Frustrating spins 1 on a 9-site fragment of the face-centred cubic lattice

All 9 sites have spin s = 1. H = Σ J Sᵢ·Sⱼ over 18 bonds:
J = 1 on 1–3, 1–4, 2–5, 3–5, 4–5, 5–6, 5–7, 5–8, 6–9, 7–9
J = x on 1–5, 2–3, 2–6, 3–6, 4–7, 4–8, 5–9, 7–8
As x rises from 0, bound the first point x* at which the ground state's total spin changes.

Bounds are rounded outwards (lower ones down, upper ones up), and the intercepts and slopes of the states' lines are rounded up. Percentages come from the printed bounds.

Write H = A + xB. For x ≤ 0, Lieb–Mattis applies to the sublattices {1,5,9} and {2,3,4,6,7,8}, of spins 3×1 = 3 and 6×1 = 6, so S = 3. Let E be the lowest energy with S = 3, and F that of the other 9 sectors. Certified diagonalization (0.6 s) gives, at x = 0:
S | multiplets | energy ≥ | slope ⟨B⟩ ≤
0 | 232 | −9.690 | 1.013
1 | 603 | −10.690 | 3.411
2 | 750 | −11.603 | 5.137
3 | 672 | −12.551 | 6.880
4 | 468 | −10.881 | 6.738
5 | 258 | −8.894 | 6.011
6 | 111 | −6.214 | 5.864
The 3 sectors left out have energy ≥ −3.217.

Split B into solvable pieces, with S(…) summing spins:
  0.5 S(2,3,6)² ≥ 0; likewise S(4,7,8)²
  S₅·S(1,9) ≥ −1×(2 + 1) = −3
Subtract the squares' s(s+1) terms, 3×2 = 6. So B ≥ −3 − 6 = −9. By Weyl, F ≥ −11.603 − 9x while E's state at x = 0 gives E ≤ −12.55 + 6.88x, so x* ≥ 0.947/15.88 ≥ 0.0596.

E and F are concave, so they lie above their chords and below their states' lines ⟨A⟩ + x⟨B⟩. The spin holds while one of E's lines is under F's chords, and has changed once one of F's lines is under E's chords. A coarse scan first finds the spin changed at x = 0.5, so start there.
x = 0.5: E ≥ −9.876 with line −11.139 + 2.529x, and F ≥ −10.345 (S = 2) with line −10.104 − 0.478x.
  −12.55 + 6.88x minus F's chord is −0.947 at 0 and 1.235 at 0.5, so x* ≥ 0.5×0.947/2.182 ≥ 0.21.
  −10.104 − 0.478x minus E's chord is 2.447 at 0 and −0.467 at 0.5, so x* ≤ 0.5×2.447/2.914 ≤ 0.42.
x = 0.3: E ≥ −10.683 with line −12.258 + 5.253x, and F ≥ −10.468 (S = 2) with line −11.176 + 2.362x.
  [0, 0.3] is safe: at worst, at 0.3, −10.682 < −10.468.
  −12.258 + 5.253x minus F's chord is −0.2141 at 0.3 and 0.7135 at 0.5, so x* ≥ 0.3 + 0.2×0.2141/0.9276 ≥ 0.346.
  −10.104 − 0.478x minus E's chord is 0.4356 at 0.3 and −0.467 at 0.5, so x* ≤ 0.3 + 0.2×0.4356/0.9026 ≤ 0.397.
x = 0.42: E ≥ −10.132 with line −11.739 + 3.83x, and F ≥ −10.339 (S = 2) with line −10.47 + 0.317x.
  −12.258 + 5.253x minus F's chord is −0.2141 at 0.3 and 0.28726 at 0.42, so x* ≥ 0.3 + 0.12×0.2141/0.50136 ≥ 0.351.
  −10.47 + 0.317x minus E's chord is 0.3081 at 0.3 and −0.20486 at 0.42, so x* ≤ 0.3 + 0.12×0.3081/0.51296 ≤ 0.373.
x = 0.36: E ≥ −10.3858 with line −12.0484 + 4.6186x, and F ≥ −10.3741 (S = 2) with line −10.6884 + 0.8734x.
  [0.3, 0.36] is safe: at worst, at 0.36, −10.385 < −10.375.
  −12.0484 + 4.6186x minus F's chord is −0.011604 at 0.36 and 0.230412 at 0.42, so x* ≥ 0.36 + 0.06×0.011604/0.242016 ≥ 0.3628.
  −10.6884 + 0.8734x minus E's chord is 0.011824 at 0.36 and −0.189572 at 0.42, so x* ≤ 0.36 + 0.06×0.011824/0.201396 ≤ 0.3636.

So 0.3628 ≤ x* ≤ 0.3636. The width is 0.22% of the lower end, and Weyl's bound reached 16% of that end. To first order in x, S = 0 would cross at (−9.69 + 12.551)/(6.88 − 1.013) ≈ 0.488. Classical spins start to cant near 0.279. Further diagonalization finds a ground state with S = 2 at x = 0.365 and 0.5; S = 1 at x = 1, 1.5, 2, 3, 5 and 10.